Two unequal rooms joined by two doors

The hard box 0 < x < 15, 0 < y < 9 has a thin hard wall at x = 9, open for 0 < y < 1 and 5 < y < 7. Bound the lowest levels of the continuum −∇².

Bounds, including those on the lowest level's shift, are rounded outwards (lower ones down, upper ones up). Gaps, percentages and the shift come from the printed numbers.

Without the wall, the first levels are 34π²/2025 = 0.1657 and 61π²/2025 = 0.2973. With the doors shut, the first is 2π²/81 = 0.2436939. At energy E, the mode sin qy with q = mπ/9 has κ = √(q² − E), and with unit value at the wall and zero at both ends, its slope drops there by D = κ(coth 9κ + coth 6κ).

Weinstein's method lowers the levels by relaxing ψ = 0 on the wall to the single condition ∫gψ dy = 0. Take g = 3 on (1.25, 4.75), 12 on (4.75, 5), 9 on (7, 7.25) and 2 on (7.25, 9), so that G = ∫g sin qy dy = [3 cos(5q/4) + 9 cos(19q/4) − 12 cos(5q) + 9 cos(7q) − 7 cos(29q/4) − 2 cos(9q)]/q. At E = 0.238:

m | κ | D | G | G²/D ≤
1 | 0.3408123i | −4.755 | 13.917 | −40.73
2 | 0.4994 | 1.001 | 2.163 | 4.68
3 | 0.9266 | 1.853 | 1.713 | 1.59
4 | 1.3083 | 2.617 | −4.549 | 7.91
5 | 1.676 | 3.352 | 4.098 | 5.02
6 | 2.037 | 4.074 | −2.306 | 1.31
7 | 2.3943 | 4.789 | −4.757 | 4.73
8 | 2.7496 | 5.499 | 2.0306 | 0.75
9 | 3.1035 | 6.207 | 0.466 | 0.04
10 | 3.4564 | 6.913 | −3.121 | 1.41

The later terms add at most 8.25, for a total of at most −5.04. A negative total means that the constraint removes the one level below E, so λ₁ ≥ 0.238. From above, let ψ solve −∇²ψ = Eψ in each room. Across the doors it is piecewise linear, with 0 at the ends and 1 at 0.5, 6 at 5.5, 6 at 6 and 5 at 6.5. Its transform is F = [4 sin(q/2) − 2 sin(q) − 12 sin(5q) + 12 sin(11q/2) + 2 sin(6q) + 8 sin(13q/2) − 10 sin(7q)]/q². At E = 0.241:

m | κ | D | F | F²D ≤
1 | 0.345186i | −10.07 | 7.400 | −551.4
2 | 0.4964 | 0.9955 | −6.749 | 45.4
4 | 1.307 | 2.614 | 6.460 | 109.1
5 | 1.675 | 3.350 | −4.771 | 76.3
7 | 2.3936 | 4.787 | 4.3482 | 90.6
8 | 2.749 | 5.498 | −2.278 | 28.6
10 | 3.456 | 6.912 | 1.934 | 25.9
11 | 3.808 | 7.616 | −0.192 | 0.3
13 | 4.511 | 9.022 | 0.071 | 0.1
14 | 4.862 | 9.724 | 0.907 | 8.0

The modes that the table skips have F = 0. The later terms add at most 41.5, for a total of at most −125.6. This has the sign of ∫|∇ψ|² − Eψ², so λ₁ ≤ 0.241. With several functions of each kind the sums become matrices, whose negative eigenvalues count the levels. The first row below starts afresh, with a constant g on each piece of wall and a single hat function in each door, and later rows subdivide these, most finely near the wall's tips.

functions g, ψ | λ₁ | λ₂ | λ₃ | λ₄ | λ₁'s gap/shift | time
2, 2 | 0.2348 to 0.2409 | 0.365 to 0.387 | 0.555 to 0.595 | 0.6083 to 0.6091 | 150% | 80 ms
10, 7 | 0.23931 to 0.23989 | 0.3810 to 0.3830 | 0.5864 to 0.5894 | 0.6087 to 0.6090 | 14% | 0.1 s
19, 14 | 0.23953 to 0.23969 | 0.3818 to 0.3824 | 0.5876 to 0.5884 | 0.6088 to 0.6089 | 3.9% | 0.2 s
36, 31 | 0.239601 to 0.239616 | 0.3820 to 0.3821 | 0.5879 to 0.5881 | 0.6088 to 0.6089 | 0.37% | 0.5 s

The shift of λ₁ from the shut room is 0.004077 to 0.004093, and the table divides by the first. That is 5.2% of what removing the wall would give, with 33% of it open.